The Neumann gap of an undecomino

· A · ·
B C D E
F G H I
J · K ·

With ∂ψ/∂n = 0 on the boundary of these 11 unit squares, the continuum −∇² has λ₁ = 0. Bound λ₂. How good are the upper bounds from its area and moments?

Bounds are rounded outwards (lower ones down, upper ones up). Widths and ratios come from the printed bounds.

Let m be the mean of ψ on a square. Over adjacent pairs, Σ(m − m′)² ≤ ∫|∇ψ|², and the variance within the squares is at most ∫|∇ψ|²/π². Adding the variances between and within them gives 1/λ₂ ≤ 1/a + 1/π², where a is the gap of the squares' graph Laplacian.

Dropping BF, DH and EI leaves a tree. Join every pair of squares by its path. By Cauchy–Schwarz, 11/a is at most the largest total length of the paths through one link.

link | smaller side | sizes | each side's summed distances to it | total length
CG | ABCDE | 5, 6 | 5, 8 | 5×6 + 6×5 + 5×8 = 100
GH | HIK | 3, 8 | 2, 13 | 3×8 + 8×2 + 3×13 = 79
CD | DE | 2, 9 | 1, 16 | 2×9 + 9×1 + 2×16 = 59
FG | FJ | 2, 9 | 1, 15 | 2×9 + 9×1 + 2×15 = 57
DE | E | 1, 10 | 0, 25 | 10 + 25 = 35
FJ | J | 1, 10 | 0, 24 | 10 + 24 = 34
HI | I | 1, 10 | 0, 22 | 10 + 22 = 32
HK | K | 1, 10 | 0, 22 | 10 + 22 = 32
AC | A | 1, 10 | 0, 18 | 10 + 18 = 28
BC | B | 1, 10 | 0, 18 | 10 + 18 = 28

So a ≥ 11/100 and λ₂ ≥ 0.108. The full Laplacian has the diagonal (1, 2, 4, 3, 2, 3, 3, 4, 2, 1, 1). With 0.387 taken off it, the pivots are 0.613, 1.61, 1.36, 1.88, 1.08, 1.55, −0.465, 11.2, 1.36, 0.227, 0.0062. Only G's is negative, so a > 0.387 and λ₂ ≥ 0.372. From above, try a bilinear ψ with these corner values:

  ·   5   6   ·   ·
 13   8   1 −13 −18
 15  10  −2 −14 −18
 21  15  −7 −14 −18
 23  24 −15 −13   ·

Summed from A to K, ∫|∇ψ|² = (124 + 174 + 568 + 1042 + 124 + 364 + 1834 + 604 + 96 + 268 + 192)/6 = 2695/3, ∫ψ² = (946 + 4848 + 928 + 2284 + 8992 + 8554 + 1468 + 3376 + 9264 + 15622 + 5478)/36 = 15440/9 and ∫ψ = 1/2. Without its mean, ψ gives λ₂ ≤ 0.524. On triangles of diameter h, Crouzeix–Raviart elements with Liu's correction, and conforming linear ones, give these lower and upper bounds:

h | edges | lower | upper | width/upper | time
1 | 75 | 0.416 | 0.530 | 22% | 5 ms
1/2 | 282 | 0.447 | 0.490 | 8.8% | 10 ms
1/4 | 1092 | 0.459 | 0.476 | 3.6% | 30 ms
1/8 | 4296 | 0.4643 | 0.4707 | 1.4% | 0.2 s (also bounding λ₃ to λ₆)

From the picture's lower left corner, the centroid is (41/22, 41/22), the variances of x and y are 1777/1452 and 1249/1452, and their covariance is 6/121. So 4x + y, less its mean, gives λ₂ ≤ 0.816, which is 1.7 times the table's 0.4707. The disc of equal area (Szegő–Weinberger) gives 1.8412²π/11 ≤ 0.969, or 2.1 times.